Inner projections for two electrons on a sphere around a magnetic monopole

Two electrons on a sphere that is pierced evenly by three flux quanta have H = ½(π₁² + π₂²) + V, with V = 2/r along the chord r, for unit radius. For a radius of 2 bohr the energy is E/4 hartree. The π are kinetic momenta, every Landau level is kept, and there is no Zeeman term. E is the lowest level with total angular momentum 0, whose states are spatially antisymmetric.

Bounds are rounded outwards (lower ones down, upper ones up). Gaps come from the printed numbers.

Write the state as f(r) times the free state in the lowest Landau level. On f, H = 3/2 + K + V, and means ⟨…⟩ have the weight r⁷ on [0, 2]. Here Krᵏ = ¼k(k + 8) rᵏ − k(k + 6) rᵏ⁻², so Kr = −7/r + (9/4)r and Kr² = −16 + 5r². Its levels are 0, 5, 12, … ⟨Krᵏ⟩ = 0 and ⟨r⟩ = 16/9 give ⟨r⁻¹⟩ = 4/7, ⟨r²⟩ = 16/5, ⟨r³⟩ = 64/11, ⟨r⁴⟩ = 32/3 and ⟨r⁵⟩ = 256/13.

Schwarz's inequality gives V ≥ |g⟩⟨g|/⟨g²/V⟩ for any g. Choosing g = (K − ε)f makes this weaker repulsion solvable: it lifts as many of K's levels above ε as the quadratic form G = ⟨fg⟩ + ⟨g²/V⟩ has negative directions. Try f = 1 + (2/7)r, with Kf = −2/r + (9/14)r and 1/V = r/2:
⟨f²⟩ = ⟨1 + (4/7)r + (4/49)r²⟩ = 1 + 64/63 + 64/245 = 5021/2205
⟨f Kf⟩ = ⟨−2/r − 4/7 + (9/14)r + (9/49)r²⟩ = −8/7 − 4/7 + 8/7 + 144/245 = 4/245
⟨rf²⟩ = ⟨r + (4/7)r² + (4/49)r³⟩ = 16/9 + 64/35 + 256/539 = 98992/24255
⟨rf Kf⟩ = ⟨−2 − (4/7)r + (9/14)r² + (9/49)r³⟩ = −2 − 64/63 + 72/35 + 576/539 = 2666/24255
⟨r(Kf)²⟩ = ⟨4/r − (18/7)r + (81/196)r³⟩ = 16/7 − 32/7 + 1296/539 = 64/539.
So G ≈ 0.075696 − 2.3870ε + 2.0407ε², negative from 0.033 to 1.137. Hence E − 3/2 ≥ 1.137. This f has the exact cusp, so (K + V)f = 4/7 + (9/14)r, with mean 1.13842 and variance 0.00175. Temple's bound with the free level 5 is 1.137.

At ε = 1.138, one level must be lifted:
f = 1 + 0.26r − 0.015r²
g = −1.82/r − 0.898 + 0.28912r − 0.05793r²
⟨fg⟩ ≈ ⟨−1.82/r − 1.3712 + 0.08294r + 0.0307112r² − 0.0193986r³ + 0.00086895r⁴⟩ ≈ −2.269071
⟨g²/V⟩ ≈ ⟨1.6562/r + 1.63436 − 0.1229964r − 0.1541972r² + 0.09381633r³ − 0.01674872r⁴ + 0.001677942r⁵⟩ ≈ 2.268899.
G ≈ −0.000172 < 0, so E − 3/2 ≥ 1.138. Bazley's projection on 1, 2, 4, 8 and 16 of K's eigenfunctions gives 1.125, 1.13713, 1.138049, 1.13808561 and 1.138086434.

Building f from the first n of 1, r, r², …, with Rayleigh–Ritz in the same, encloses E − 3/2. Gaps are relative to V's shift of this level, about 1.14.
n | lower | upper | gap | time
2 | 1.138051 | 1.138092 | 0.0036% | 8 ms
3 | 1.13808613 | 1.13808648 | 3.1×10⁻⁵% | 10 ms
4 | 1.1380864426 | 1.1380864472 | 4.0×10⁻⁷% | 10 ms
So 2.6380864426 ≤ E ≤ 2.6380864472.